3-state Potts model on the fcc lattice, with J₁, J₂, J₃, J₄ and J₆

The infinite fcc lattice consists of the integer points (x, y, z) with x + y + z even, with metric R² = x² + y² + z². Each site has one of 3 colours s, and H = Σ J δ(sᵢ, sⱼ), counting each pair once, with couplings labelled by symmetry class.

class | R² | example | pairs per site
1 | 2 | (0,0,0) to (1,1,0) | 6
2 | 4 | (0,0,0) to (2,0,0) | 3
3 | 6 | (0,0,0) to (2,1,1) | 12
4 | 8 | (0,0,0) to (2,2,0) | 6
6 | 12 | (0,0,0) to (2,2,2) | 4

Bound the ground-state energy per site, E₀, for (J₁, J₂, J₃, J₄, J₆) = (12, −3, 4, 1, 1), (5, 5, −3, 3, 1) and (4, 3, −4, −1, 2).

With spatial averages P = ⟨δ(sᵢ, sⱼ)⟩, the energy per site is E = 6J₁P₁ + 3J₂P₂ + 12J₃P₃ + 6J₄P₄ + 4J₆P₆. An inequality that holds in every state of a small cluster can be averaged over all the cluster's symmetry images. That makes it a linear constraint on these moments in any configuration, periodic or not. Below, a, b, c, … are the values on a cluster's sites, in order, and brackets give the classes of their pairs. Each step adds a constraint that the last optimum violates, and minimizes E again. The steps were picked from a wider search, with the final certificate known.

For (12, −3, 4, 1, 1), E = 72P₁ − 9P₂ + 48P₃ + 6P₄ + 4P₆. Term by term, E ≥ −9 at the moments (P₁, P₂, P₃, P₄, P₆) = (0, 1, 0, 0, 0).
On the right triangle a (0,0,0), b (2,0,0), c (0,2,0) [ab, ac in class 2; bc in 4], weights −1, 1, 1 give ⟨Σ N²⟩ = 3 − 4P₂ + 2P₄ ≥ 1, or L₁ = 1 − 2P₂ + P₄ ≥ 0. Here N is the total weight of the sites of one colour, and 3 integers with a given sum have the least Σ N² when as equal as possible. It was −1 at the last optimum; now linear programming gives E ≥ −9/2 at (0, 1/2, 0, 0, 0).
On the tetrahedron a (0,−1,−1), b (2,0,0), c (1,1,0), d (1,0,1) [bc, bd, cd in 1; ab, ac, ad in 3], unit weights give ⟨Σ N²⟩ = 4 + 6P₁ + 6P₃ ≥ 4+1+1, or L₂ = −1 + 3P₁ + 3P₃ ≥ 0. It was −1; now E ≥ 23/2 at (0, 1/2, 1/3, 0, 0).
On the regular tetrahedron a (0,0,0), b (1,1,0), c (1,0,1), d (0,1,1) [all pairs in class 1], unit weights give ⟨Σ N²⟩ = 4 + 12P₁ ≥ 4+1+1, or L₃ = −1 + 6P₁ ≥ 0. It was −1; now E ≥ 31/2 at (1/6, 1/2, 1/6, 0, 0).
On the tetrahedron a (0,0,0), b (1,1,0), c (1,0,1), d (2,2,2) [ab, ac, bc in 1; bd, cd in 3; ad in 6], unit weights give ⟨Σ N²⟩ = 4 + 6P₁ + 4P₃ + 2P₆ ≥ 4+1+1, or L₄ = −1 + 3P₁ + 2P₃ + P₆ ≥ 0. It was −1/6; now E ≥ 97/6 at (1/6, 1/2, 1/6, 0, 1/6).
On the tetrahedron a (0,0,0), b (2,0,0), c (0,2,0), d (0,0,2) [ab, ac, ad in 2; bc, bd, cd in 4], weights −1, 1, 1, 1 give ⟨Σ N²⟩ = 4 − 6P₂ + 6P₄ ≥ 1+1, or L₅ = 1 − 3P₂ + 3P₄ ≥ 0. It was −1/2; now E ≥ 50/3 at (1/6, 2/3, 1/6, 1/3, 1/6).
On a (0,0,0), b (1,1,0), c (1,0,1), d (0,1,1), e (2,2,2) [ab, ac, ad, bc, bd, cd in 1; be, ce, de in 3; ae in 6], unit weights give ⟨Σ N²⟩ = 5 + 12P₁ + 6P₃ + 2P₆ ≥ 4+4+1, or L₆ = −2 + 6P₁ + 3P₃ + P₆ ≥ 0. It was −1/3; now E ≥ 18 at (1/6, 2/3, 1/6, 1/3, 1/2).
On a (0,0,0), b (2,0,0), c (0,2,0), d (2,2,0), e (0,0,2) [ab, ac, ae, bd, cd in 2; ad, bc, be, ce in 4; de in 6], weights −1, 1, 1, −1, 1 give ⟨Σ N²⟩ = 5 − 10P₂ + 8P₄ − 2P₆ ≥ 1, or L₇ = 2 − 5P₂ + 4P₄ − P₆ ≥ 0. It was −1/2; now E ≥ 37/2 at (1/6, 5/6, 1/6, 2/3, 1/2).
The certificate is E − 37/2 = 2L₁ + 11L₂ + (3/2)L₃ + 5L₆ + L₇, in which no term is negative. From above, a search of periodic cells suggests colour 1 where 6x + z ≡ 0, 1, 3, 10 mod 12; colour 2 for 6, 8, 9, 11; otherwise colour 3 (12-site cell). Per cell 12 of 72, 30 of 36, 24 of 144, 48 of 72 and 24 of 48 pairs are alike, which matches the optimum, so E₀ = 37/2.
Relative to the ordering energy (a uniformly random configuration’s energy minus this one’s), 121/3 − 37/2 = 131/6, the gap went 126%, 105%, 32%, 14%, 11%, 8.4%, 2.3%, 0, and dropping one constraint reopens it to 1.1% (L₁), 25% (L₂), 6.9% (L₃), 7.6% (L₆) or 2.3% (L₇). For general couplings the multipliers are −4J₂ − 10J₄ on L₁, 4J₃ − J₂ − 4J₄ − 4J₆ on L₂, (2J₁ − J₂ − 4J₃ − 4J₄ − 4J₆)/2 on L₃, J₂ + 4J₄ + 4J₆ on L₆ and J₂ + 4J₄ on L₇. Varying J₂ alone, the proof holds for −4 ≤ J₂ ≤ −5/2.

For (5, 5, −3, 3, 1), E = 30P₁ + 15P₂ − 36P₃ + 18P₄ + 4P₆. With L₁ to L₇, E ≥ −31 at (1/6, 0, 1, 0, 0).
On (2,0,0), (1,1,0), (0,−1,1) [ab in 1; ac, bc in 3], weights 1, 1, −1 give ⟨Σ N²⟩ = 3 + 2P₁ − 4P₃ ≥ 1, or L₈ = 1 + P₁ − 2P₃ ≥ 0. It was −5/6; now E ≥ −16 at (1/6, 0, 7/12, 0, 0).
On the sites of L₂, weights −1, 1, 1, 1 give ⟨Σ N²⟩ = 4 + 6P₁ − 6P₃ ≥ 1+1, or L₉ = 1 + 3P₁ − 3P₃ ≥ 0. It was −1/4; now E ≥ −14 at (1/3, 0, 2/3, 0, 0).
On the regular tetrahedron a (0,0,0), b (2,2,0), c (2,0,2), d (0,2,2) [all pairs in class 4], unit weights give ⟨Σ N²⟩ = 4 + 12P₄ ≥ 4+1+1, or L₁₀ = −1 + 6P₄ ≥ 0. It was −1; now E ≥ −11 at (1/3, 0, 2/3, 1/6, 0).
On the tetrahedron a (0,0,0), b (2,0,0), c (0,2,0), d (1,1,2) [ab, ac in 2; ad, bd, cd in 3; bc in 4], weights 1, 1, 1, −1 give ⟨Σ N²⟩ = 4 + 4P₂ − 6P₃ + 2P₄ ≥ 1+1, or L₁₁ = 1 + 2P₂ − 3P₃ + P₄ ≥ 0. It was −5/6; now E ≥ −15/2 at (1/6, 1/6, 1/2, 1/6, 0).
On the rectangle a (0,0,0), b (2,2,0), c (0,0,2), d (2,2,2) [ac, bd in 2; ab, cd in 4; ad, bc in 6], unit weights give ⟨Σ N²⟩ = 4 + 4P₂ + 4P₄ + 4P₆ ≥ 4+1+1, or L₁₂ = −1 + 2P₂ + 2P₄ + 2P₆ ≥ 0. It was −1/3; now E ≥ −41/6 at (1/6, 1/6, 1/2, 1/6, 1/6).
On a (0,0,0), b (2,0,0), c (0,2,0), d (2,1,1), e (1,2,1), f (0,0,2), g (1,1,2) [bd, ce, de, dg, eg, fg in 1; ab, ac, af in 2; ad, ae, ag, be, bg, cd, cg, df, ef in 3; bc, bf, cf in 4], weights 1, 1, 1, −1, −1, 1, −1 give ⟨Σ N²⟩ = 7 + 6P₂ − 18P₃ + 6P₄ ≥ 1, or L₁₃ = 1 + P₂ − 3P₃ + P₄ ≥ 0. It was −1/6; now E ≥ −5 at (1/6, 1/3, 1/2, 1/6, 0).
On the cube a (0,0,0), b (2,0,0), c (0,2,0), d (2,2,0), e (0,0,2), f (2,0,2), g (0,2,2), k (2,2,2) [ab, ac, ae, bd, bf, cd, cg, dk, ef, eg, fk, gk in 2; ad, af, ag, bc, be, bk, ce, ck, df, dg, ek, fg in 4; ak, bg, cf, de in 6], unit weights give ⟨Σ N²⟩ = 8 + 24P₂ + 24P₄ + 8P₆ ≥ 9+9+4, or L₁₄ = −7 + 12P₂ + 12P₄ + 4P₆ ≥ 0. It was −1; now E ≥ −4 at (1/6, 1/3, 1/2, 1/6, 1/4).
The certificate is E + 4 = (1/2)L₃ + 9L₉ + (1/2)L₁₀ + 3L₁₃ + L₁₄. Take colour 1 where 3x + 5y − z ≡ 0, 2 mod 12; colour 2 for 4, 6; otherwise colour 3 (6-site cell). Per cell 6 of 36, 6 of 18, 36 of 72, 6 of 36 and 6 of 24 pairs are alike, which matches the optimum, so E₀ = −4.
Relative to the ordering energy, 31/3 + 4 = 43/3, the gap went 188%, 84%, 70%, 49%, 24%, 20%, 7.0%, 0, and dropping one constraint reopens it to 1.7% (L₃), 5.2% (L₉), 1.7% (L₁₀), 5.2% (L₁₃) or 7.0% (L₁₄). The simpler choice of colour 1 where x − z ≡ 0 mod 3; colour 2 for 2; otherwise colour 3 (3-site cell) has moments (1/6, 1/3, 1/2, 1/6, 1/2), so the certificate's nonzero term is L₁₄ = 1, and it lies 1 above the lower bound.

For (4, 3, −4, −1, 2), E = 24P₁ + 9P₂ − 48P₃ − 6P₄ + 8P₆. With L₁ to L₁₄, E ≥ −30 at (1/3, 0, 2/3, 1, 0).
On (0,0,0), (2,2,0), (1,0,1) [ac in 1; bc in 3; ab in 4], weights 1, −1, 1 give ⟨Σ N²⟩ = 3 + 2P₁ − 2P₃ − 2P₄ ≥ 1, or L₁₅ = 1 + P₁ − P₃ − P₄ ≥ 0. It was −1/3; now E ≥ −76/3 at (2/9, 0, 5/9, 2/3, 0).
On (0,0,0), (2,0,0), (1,2,1) [ab in 2; ac, bc in 3], weights 1, 1, −1 give ⟨Σ N²⟩ = 3 + 2P₂ − 4P₃ ≥ 1, or L₁₆ = 1 + P₂ − 2P₃ ≥ 0. It was −1/9; now E ≥ −25 at (1/3, 1/3, 2/3, 2/3, 0).
On a (0,0,0), b (1,1,0), c (2,1,1), d (1,2,1), e (0,0,2) [ab, bc, bd, cd in 1; ae in 2; ac, ad, be, ce, de in 3], weights −1, 1, 1, 1, −1 give ⟨Σ N²⟩ = 5 + 4P₁ + 2P₂ − 10P₃ ≥ 1, or L₁₇ = 2 + 2P₁ + P₂ − 5P₃ ≥ 0. It was −1/3; now E ≥ −113/5 at (1/6, 0, 7/15, 7/10, 0).
On a (2,1,−1), b (0,0,0), c (2,2,0), d (1,0,1), e (0,1,1) [ac, bd, be, de in 1; ab, ad, cd, ce in 3; ae, bc in 4], weights −1, 1, −1, 1, 1 give ⟨Σ N²⟩ = 5 + 8P₁ − 8P₃ − 4P₄ ≥ 1, or L₁₈ = 1 + 2P₁ − 2P₃ − P₄ ≥ 0. It was −3/10; now E ≥ −21 at (7/24, 1/18, 19/36, 19/36, 0).
On a (0,0,0), b (1,1,0), c (2,2,0), d (1,0,1), e (0,1,1), f (2,1,1), g (1,2,1), k (0,0,2), l (1,1,2), m (2,2,2) [ab, ad, ae, bc, bd, be, bf, bg, cf, cg, de, df, dk, dl, eg, ek, el, fg, fl, fm, gl, gm, kl, lm in 1; ak, bl, cm, dg, ef in 2; af, ag, al, bk, bm, cd, ce, cl, dm, em, fk, gk in 3; ac, km in 4; am, ck in 6], weights −1, 1, −1, 1, 1, 1, 1, −1, 1, −1 give ⟨Σ N²⟩ = 10 + 10P₂ − 24P₃ + 4P₄ + 4P₆ ≥ 1+1, or L₁₉ = 4 + 5P₂ − 12P₃ + 2P₄ + 2P₆ ≥ 0. It was −1; now E ≥ −20 at (1/3, 2/3, 2/3, 1/3, 0).
The certificate is E + 20 = 4L₁₃ + 12L₁₈ + L₁₉ + 6P₆. Take colour 1 where 2x + z ≡ 0, 1 mod 4; otherwise colour 2 (4-site cell). Per cell 8 of 24, 8 of 12, 32 of 48, 8 of 24 and 0 of 16 pairs are alike, which matches the optimum, so E₀ = −20.
Relative to the ordering energy, −13/3 + 20 = 47/3, the gap went 64%, 34%, 32%, 17%, 6.4%, 0, and dropping one constraint reopens it to 16% (L₁₈) or 6.4% (L₁₉). Dropping just L₁₃ costs nothing. For general couplings the multipliers are 6J₁ + 4J₂ + 8J₃ + 4J₄ on L₉, −10J₁ − 12J₂ − 20J₃ on L₁₃, −6J₁ − 6J₂ − 12J₃ − 6J₄ on L₁₈, 2J₁ + 3J₂ + 4J₃ on L₁₉ and 4J₆ − 4J₁ − 6J₂ − 8J₃ on P₆. Varying J₄ alone, the proof holds for −1 ≤ J₄ ≤ 1.

The searches whose results were kept took 0.08 s, with candidate clusters and inequalities already listed.